Rotational levels of ¹²C³¹P⁻ up to J = 80

For the ¹Σ⁺ state of ¹²C³¹P⁻, let ρ = r/(1.609 Å) > 0 be the scaled bond length and z = 1 − 1/ρ. At rotational quantum number J, in cm⁻¹,

H_J = 0.7529(−d²/dρ² + J(J + 1)/ρ²) + V, V = 458200z² − 396000z³ − 654000z⁴ + 55000z⁵ + 12000000z⁶.

The constant B = 0.7529 belongs to the reduced mass 8.6491 u. V was fitted to CCSD(T)/def2-TZVPPD energies from 1.39 to 1.91 Å (rms error 5 cm⁻¹ about its unrounded minimum) and made to keep a single well outside that range; the rounded numbers define H_J.

Bound the lowest eigenvalue E(J) for J ≤ 80, and the rotational constant B₀ = 0.7529⟨1/ρ²⟩ of the J = 0 state. All claims are about this model, not about experiment.

Bounds, including the coefficients of linear ones, the range of B₀'s percentage change and any figure marked "at least", are rounded outwards (lower ones down, upper ones up). Gaps and percentages come from the printed numbers.

By Sturm's theorem V ≥ 366800(z − 0.0003)² − 0.2 for all z < 1. The right side is Kratzer's potential, 366800/ρ² − 733379.9/ρ + 366579.8. Its 1/ρ² term joins the centrifugal one, leaving a Coulomb problem at any J. With g = 366800/0.7529 = 487182.893 and n = ½ + √(g + (J + ½)²),

E(J) ≥ 366800·0.9997²·(1 − g/n²) − 0.2.

At J = 0, n = 698.485059 and E ≥ 524; at J = 80, n = 703.111659 and E ≥ 5326. The curve 366000z² − 2, also under V and with its own g = 486120.335, gives a lower bound β on the next level when n is raised by 1.

Trial functions ρ^p exp(−bρ) have rational moments. For J = 0 take p = 778.65 and b = 777, so that (1557.3 − k)⟨zᵏ⁺¹⟩ = (3.3 − 2k)⟨zᵏ⟩ + k⟨zᵏ⁻¹⟩ and ⟨z⟩ = 0.00212, ⟨z²⟩ = 0.000644320, ⟨z³⟩ = 2.43×10⁻⁶, ⟨z⁴⟩ = 1.24×10⁻⁶, ⟨z⁵⟩ = 2.52×10⁻⁹ and ⟨z⁶⟩ = 3.98×10⁻⁹. The kinetic energy is 0.7529·777²/1556.3 = 292.069 and ⟨V⟩ = 295.227 − 0.964 − 0.811 + 0.0001 + 0.048. The sum ε, rounded up below, is an upper bound, and with the variance σ² Temple's lower bound is ε − σ²/(β − ε).

J | Kratzer's bound | p | b | ε | σ² | β | Temple's bound
0 | 524 | 778.65 | 777 | 585.57 | 247 | 1567 | 585.31
20 | 839 | 778.2 | 776 | 900.44 | 248 | 1881 | 900.18
40 | 1751 | 776.75 | 773 | 1812.56 | 252 | 2790 | 1812.29
60 | 3252 | 774.3 | 768 | 3314.68 | 260 | 4285 | 3314.40
80 | 5326 | 769.9 | 760 | 5394.79 | 273 | 6351 | 5394.49

At J = 80 the gap between the bounds, relative to the rotational energy 4809, is 1.4% with Kratzer's curve (200 ms) and 0.0062% with Temple's (70 ms, given β). Mixing in the powers ρ^(p−2) to ρ^(p+2) gives [5394.70536, 5394.70545], or 1.9×10⁻⁶% (5 ms, given β, p and b), and with ρ^(p−4) to ρ^(p+4) the gap is 2.1×10⁻⁷% (8 ms). Those nine functions give 585.49875 ≤ E(0) ≤ 585.49876, 900.36200 ≤ E(20) ≤ 900.36201, 1812.48213 ≤ E(40) ≤ 1812.48214, 3314.59851 ≤ E(60) ≤ 3314.59852 and 5394.70543 ≤ E(80) ≤ 5394.70544.

H_J is linear in λ = J(J + 1), so E is a minimum of linear functions and concave in λ. It lies above the chord from λ = 0 to 6480, and below the line given by the J = 0 trial function, whose ⟨1/ρ²⟩ is 1554²/(1557.3·1556.3). For all 81 values of J at once,

585.49 + 0.742161λ ≤ E(J) ≤ 585.57 + 0.750195λ.

At J = 40 (λ = 1640) this reads 1802.63404 ≤ E ≤ 1815.8898. The chord loses 9.8 there, against 61 for Kratzer's curve.

B₀ is the slope at λ = 0, so it lies between the slopes of the chords on either side. The operator is just as well defined for the unphysical λ = ±¼. Thirteen functions give E ≥ 585.311205936 at λ = −¼, E ≤ 585.498754945 at 0 and E ≥ 585.686303796 at ¼, so 0.75019540 ≤ B₀ ≤ 0.75019604. Zero-point motion thus changes the rotational constant of ¹²C³¹P⁻ by −0.3593% to −0.3591%. Dunham's first-order estimate, with ω = 2√(0.7529·458200) and a₁ = −396000/458200 − 2, is B + 3B²(1 + a₁)/ω = 0.75020118, too high by at least 5.1×10⁻⁶.

Concavity also makes the rigid rotor E(0) + B₀λ an upper bound. Its certified excess, beside the usual centrifugal estimate (0.7529²/458200)λ², is:

J | excess | estimate
20 | [0.21880, 0.21910] | 0.218232
40 | [3.3370, 3.3382] | 3.32742
60 | [16.6153, 16.6178] | 16.5723
80 | [52.0595, 52.0637] | 51.948

At J = 80 the estimate is too low by at least 0.11.

Gaps and ratios use the printed bounds unless stated. Intermediate decimals and uncertified values are each rounded from full precision.